Three lower bounds compared for a Morse-like well

(a) A particle on the line has H = −d²/dx² + V with V = (1/4)e^(−4x) − 4e^(−x) (ħ²/2m = 1). E₀ is its lowest energy. Bound E₀ by a solvable potential, by a factorization and by Temple's inequality.
(b) As in (a), with V = (1/4)e^(−4x) − 10e^(−x).

Bounds are rounded outwards (lower ones down, upper ones up), and energy variances are rounded up. Gaps, percentages and ratios of misses come from the rounded numbers as printed.

(a) Put y = e^(−x) > 0, so that y′ = −y and V = y⁴/4 − 4y.

The Morse potential V₀ = 16y²/9 − 52y/9 has levels eₙ = −(5/3 − n)² for n < 5/3, and a continuum from 0. Since
  V − V₀ + 32/225 = y⁴/4 − 16y²/9 + 16y/9 + 32/225 = (y − 8/5)²(y²/4 + 4y/5 + 2/75) + (26/225)(y − 4/5)² ≥ 0
min–max gives E₀ ≥ −25/9 − 32/225 = −73/25.

For real W(x), integrating ‖ψ′ + Wψ‖² by parts gives H = A†A + U, with A = d/dx + W and U = V + W′ − W². As A†A ≥ 0, E₀ ≥ inf U, and a number lies under U if the difference can be written with no negative term. With W = ky² + by + a, U = (1/4 − k²)y⁴ − 2bky³ − (2ak + b² + 2k)y² − (2ab + b + 4)y − a², and inf U is largest near a = 1.42, b = −0.811 and k = −0.372. For W = −19y²/50 − 4y/5 + 71/50,
  W′ = 19y²/25 + 4y/5 and W² = 361y⁴/2500 + 76y³/125 − 549y²/1250 − 284y/125 + 5041/2500
  U = 66y⁴/625 − 76y³/125 + 1499y²/1250 − 116y/125 − 5041/2500
  U + 453/200 = (66/625)(y² − 95y/33 + 3/2)² + (8/1375)(y − 11/8)² + 59y²/41250 ≥ 0
so E₀ ≥ −453/200 = −2.265.

Let E₁ be the bottom of the rest of the spectrum. The Morse potential V₀ = 16y²/9 − 52y/9 has levels eₙ = −(5/3 − n)² for n < 5/3, and a continuum from 0. Since
  V − V₀ + 1/6 = y⁴/4 − 16y²/9 + 16y/9 + 1/6 = y(y − 8/5)²(y/4 + 4/5) + (32/225)(y − 19/20)² + 431/11250 ≥ 0
min–max gives E₁ ≥ −4/9 − 1/6 = −11/18 > −2/3. If E₁ ≥ ρ, then (H − E₀)(H − ρ) ≥ 0, so a state of mean energy η < ρ and variance σ² gives Temple's bounds η − σ²/(ρ − η) ≤ E₀ ≤ η.

For ψ = φ = y² e^(−2y), (H + 4)ψ = (y⁴/4 − 4y² + 6y)φ. Averaging over the normalized φ², ⟨yⁿ⁺¹⟩/⟨yⁿ⟩ = (n + 4)/4, so ⟨y⟩ = 1, ⟨y²⟩ = 5/4, ⟨y³⟩ = 15/8, ⟨y⁴⟩ = 105/32, ⟨y⁵⟩ = 105/16, ⟨y⁶⟩ = 945/64 and ⟨y⁸⟩ = 51975/512. Then
  (ψ, (H + 4)ψ) = ⟨y⁴/4 − 4y² + 6y⟩ = 105/128 − 5 + 6 = 233/128
  ‖(H + 4)ψ‖² = ⟨y⁸/16 − 2y⁶ + 3y⁵ + 16y⁴ − 48y³ + 36y²⟩ = 51975/8192 − 945/32 + 315/16 + 105/2 − 90 + 45 = 32775/8192
so η = −4 + 233/128 = −279/128 and σ² = 32775/8192 − (233/128)² < 0.688. Thus E₀ ≥ −279/128 − 0.688/(−2/3 + 279/128) > −2.635.

So −2.265 ≤ E₀ ≤ −2.179, a gap of 3.8% of the binding energy. Numerically (uncertified) E₀ ≈ −2.2363. On the same scale the lower bounds −2.920, −2.265 and −2.635 miss it by 31%, 1.3% and 18%, and the upper by 2.6%. Here the factorization comes 0.3987/0.0287 ≈ 14 times closer than Temple's inequality.

(b) Put y = e^(−x) > 0, so that y′ = −y and V = y⁴/4 − 10y.

The Morse potential V₀ = 49y²/16 − 14y has levels eₙ = −(7/2 − n)² for n < 7/2, and a continuum from 0. Since
  V − V₀ + 3/8 = y⁴/4 − 49y²/16 + 4y + 3/8 = y(y − 41/20)²(y/4 + 41/40) + (143/1600)(y − 2)² + 799y/16000 + 7/400 ≥ 0
min–max gives E₀ ≥ −49/4 − 3/8 = −101/8.

With W = by² + a, U = (1/4 − b²)y⁴ − (2ab + 2b)y² − 10y − a², and inf U is largest near a = 1.71 and b = −0.500. For W = 2 − y²/2,
  W′ = y² and W² = y⁴/4 − 2y² + 4
  U = 3y² − 10y − 4
  U + 37/3 = 3y² − 10y + 25/3 = 3(y − 5/3)² ≥ 0
so E₀ ≥ −37/3 > −12.34.

The Morse potential V₀ = 4y² − 16y has levels eₙ = −(7/2 − n)² for n < 7/2, and a continuum from 0. Since
  V − V₀ + 1/2 = y⁴/4 − 4y² + 6y + 1/2 = (y − 7/3)²(y²/4 + 7y/6 + 1/12) + y/27 + 5/108 ≥ 0
min–max gives E₁ ≥ −25/4 − 1/2 = −27/4.

For ψ = φ = y^(11/2) e^(−3y), (H + 121/4)ψ = (y⁴/4 − 9y² + 26y)φ. Averaging over the normalized φ², ⟨yⁿ⁺¹⟩/⟨yⁿ⟩ = (n + 11)/6, so ⟨y⟩ = 11/6, ⟨y²⟩ = 11/3, ⟨y³⟩ = 143/18, ⟨y⁴⟩ = 1001/54, ⟨y⁵⟩ = 5005/108, ⟨y⁶⟩ = 10010/81 and ⟨y⁸⟩ = 85085/81. Then
  (ψ, (H + 121/4)ψ) = ⟨y⁴/4 − 9y² + 26y⟩ = 1001/216 − 33 + 143/3 = 4169/216
  ‖(H + 121/4)ψ‖² = ⟨y⁸/16 − 9y⁶/2 + 13y⁵ + 81y⁴ − 468y³ + 676y²⟩ = 85085/1296 − 5005/9 + 65065/108 + 3003/2 − 3718 + 7436/3 = 484913/1296
so η = −121/4 + 4169/216 = −2365/216 and σ² = 484913/1296 − (4169/216)² < 1.64. Thus E₀ ≥ −2365/216 − 1.64/(−27/4 + 2365/216) > −11.34.

So −11.34 ≤ E₀ ≤ −10.94, a gap of 7.8% of the zero-point energy (5.11). Numerically (uncertified) E₀ ≈ −11.050. On the same scale the lower bounds −12.63, −12.34 and −11.34 miss it by 31%, 25% and 5.7%, and the upper by 2.2%. Here Temple's inequality comes 1.29/0.29 ≈ 4.4 times closer than the factorization.